Bosons with frustrated hopping on the star lattice at filling 1/3

Each site of the infinite star lattice (the 3.12.12 tiling, whose triangles are joined by link bonds) holds any number of bosons, n = b†b. A site has 2 triangle bonds and 1 link bond.
H = Σ_triangle K_ij + ¼ Σ_link K_ij + Σ u_i, with K_ij = b_i†b_j + h.c. and u = (5/2)n(n − 1).
Bound e, the lowest energy per site at mean density ⟨n⟩ = 1/3.

Bounds and percentage ranges are rounded outwards (lower ends down, upper ends up). Gaps and other percentages come from the printed numbers.

Anderson's bound writes H as a sum of overlapping cluster Hamiltonians h, each at least its lowest level. A chemical potential handles the density: replacing u by v = u + 2.25n shifts e by 0.75. Each h conserves N = Σ n, so small N can be diagonalized (levels at or near the minimum are rounded down, to certified floors). For the tail of large N, h is bounded by a sum of one-site floors, since ±K_ij ≤ n_i + n_j.
A triangle bond has h = K₁₂ + (4/9)(v₁ + v₂). On |0, 2⟩, |1, 1⟩, |2, 0⟩ it is [38/9, √2, 0; √2, 2, √2; 0, √2, 38/9]. For N = 0…2 the lowest levels are 0, −0.0001, 0.823. For whole n the floor is (10/9)n² − (10/9)n ≥ 0 on each end, so h ≥ 0 for all N.
A link bond has 1/4 times the h of a triangle bond.
So e ≥ −0.75 − 0.0001 + 1/2 × (−0.0001) ≥ −0.751.

For the star of bonds around a site, let h be 0.5u + 0.89n at the centre, plus the mean of 0.37u + 0.69n + K over its 2 triangle neighbours, plus 0.13u + 0.04n + 0.125K for its link neighbour. For N = 0…4 the lowest levels are 0, −0.1655, −0.1648, −0.025, 0.394. For whole n the floor is 1.25n² − 1.485n ≥ 0.6n − 0.835 on the centre, 0.4625n² − 0.6175n ≥ 0.6n − 0.755 on each of 2 tips and 0.325n² − 0.41n ≥ 0.6n − 0.72 on one tip, so h ≥ 0.6N − 3.065, which is at least −0.065 from N = 5 on. The stars add up to H with u replaced by u + 1.62n, so e ≥ −0.54 − 0.1655 ≥ −0.706.

Trial states bound e from above. The best Gutzwiller product of one-site states that was found has probabilities P(0), P(1), … ≈ 0.673, 0.321, 0.006, <0.001, … with |⟨b⟩| = 0.53; its phases are optimized over a 6-site cell. From its unrounded amplitudes, on-site energy 0.0321 and hopping −0.3498 give e ≤ −0.317. Products of clusters of 2 sites, holding 1/3 of the triangle bonds and 1/3 of the link bonds, give −0.334. Those of 3 sites, holding all the triangle bonds, give −0.348.

In the table, a cluster's bonds first have equal weights within a class, each with its share of its ends. Then each u, n and bond gets its own weight. The chemical potential is optimized for every entry. Sectors up to the listed N (lower for a row's smaller clusters) are certified one by one. A double star is a bond and every bond that touches it. A star's rim is the bonds among its tips. 'With all neighbours' adds every adjacent site, and all bonds among them. An asterisk means that the tail's floor is reached, so a higher N could do better. Gaps from the reweighted bounds to −0.348 are relative to T = 0.364, the size of the hopping energy in the cluster product.
clusters | sites | N ≤ | states in the largest sector | e ≥ (equal) | e ≥ (reweighted) | gap | seconds
bonds | 2, 2 | 24 | 25 | −0.751 | −0.751 | 111% | 0.3
pairs of adjacent bonds of one class + link bonds | 3, 2 | 4 | 15 | −0.751 | −0.751 | 111% | 0.08
triangles + link bonds | 3, 2 | 4 | 15 | −0.438 | −0.417 | 19% | 0.07
stars | 4 | 5 | 56 | −0.714 | −0.706 | 98% | 0.1
stars with their rims | 4 | 6 | 84 | −0.395 | −0.384 | 9.9% | 0.3
double stars | 5, 6 | 10 | 3003 | −0.597 | −0.380 | 8.8% | 21
triangles with all neighbours | 6 | 10 | 3003 | −0.553* | −0.376* | 7.7% | 16
bonds with all neighbours | 5, 6 | 10 | 3003 | −0.395 | −0.380 | 8.8% | 18

For the triangles with all neighbours, leaving the weights of n or of u unoptimized gives −0.377 or −0.447. With all weights free, also making equivalent sites agree on every P(n) up to n = 4 gives −0.375. Thus −0.375 ≤ e ≤ −0.348, and the Gutzwiller bound is too high by 8.5% to 16% of T.

With the hopping scaled by s, using reweighted triangles with all neighbours:
s | e ≥ | Gutzwiller e ≤ | its largest |⟨b⟩|
1/4 | −0.092 | −0.072 | 0.49
1/2 | −0.185 | −0.149 | 0.51
3/4 | −0.280 (limited by the tail) | −0.231 | 0.52
5/4 | −0.473 (limited by the tail) | −0.406 | 0.54
3/2 | −0.571 (limited by the tail) | −0.497 | 0.54
2 | −0.785 (limited by the tail) | −0.685 | 0.55
As e is concave in s, the true hopping energy at s = 1 is at least (−0.785 + 0.348)/1 = −0.437 and at most (−0.348 + 0.092)/0.75 < −0.341.